A sum of squares for two coupled anharmonic coordinates

(a) A particle in two dimensions has H = −∇² + V with V = 4x²y² + y⁴/2 + x²/2 (ħ²/2m = 1). E₀ is its lowest energy. Enclose E₀ between a sum of squares and a Gaussian.
(b) As in (a), with V = 4x²y² + 9y⁴ + x²/2.

Bounds are rounded outwards (lower ones down, upper ones up). Gaps and percentages come from the rounded numbers as printed.

(a) For any real vector field W, H = ΣAᵢ†Aᵢ + U with Aᵢ = ∂ᵢ + Wᵢ and U = V + div W − |W|². So E₀ ≥ min U.

W = (2x/3, 2y/3) has div W = 4/3 and |W|² = 4x²/9 + 4y²/9, so
  U = 4x²y² + y⁴/2 + x²/18 − 4y²/9 + 4/3
    = (1/2)(y² − 4/9)² + 4x²y² + x²/18 + 100/81
and E₀ ≥ 100/81 > 1.23.

Upper bound. Let ψ² be Gaussian with variances (α, β) and mean 0, so that its kinetic energy is 1/(4α) + 1/(4β). Here ⟨V⟩ = 4αβ + 3β²/2 + α/2. With α = 1/3 and β = 1/3, E₀ ≤ (3/4 + 3/4) + (4/9 + 1/6 + 1/6) = 41/18 < 2.28.

So 1.23 ≤ E₀ ≤ 2.28, a gap of 48% of the zero-point energy. Numerically (uncertified) E₀ ≈ 2.206. On the same scale the lower bound misses it by 44%, and the upper by 3.4%.

(b) W = (2x/3, 2y/3) has div W = 4/3 and |W|² = 4x²/9 + 4y²/9, so
  U = 4x²y² + 9y⁴ + x²/18 − 4y²/9 + 4/3
    = 9(y² − 2/81)² + 4x²y² + x²/18 + 968/729
and E₀ ≥ 968/729 > 1.327.

W = (2x/3, 2y) has div W = 8/3 and |W|² = 4x²/9 + 4y², so
  U = 4x²y² + 9y⁴ + x²/18 − 4y² + 8/3
    = 9(y² − 2/9)² + 4x²y² + x²/18 + 20/9
and E₀ ≥ 20/9 > 2.222.

Upper bound. Here ⟨V⟩ = 4αβ + 27β² + α/2. With α = 1/2 and β = 1/6, E₀ ≤ (1/2 + 3/2) + (1/3 + 3/4 + 1/4) = 10/3 < 3.334.

So 2.222 ≤ E₀ ≤ 3.334, a gap of 34% of the zero-point energy. Numerically (uncertified) E₀ ≈ 3.2717. On the same scale the lower bounds 1.327 and 2.222 miss it by 59% and 32%, and the upper by 1.9%.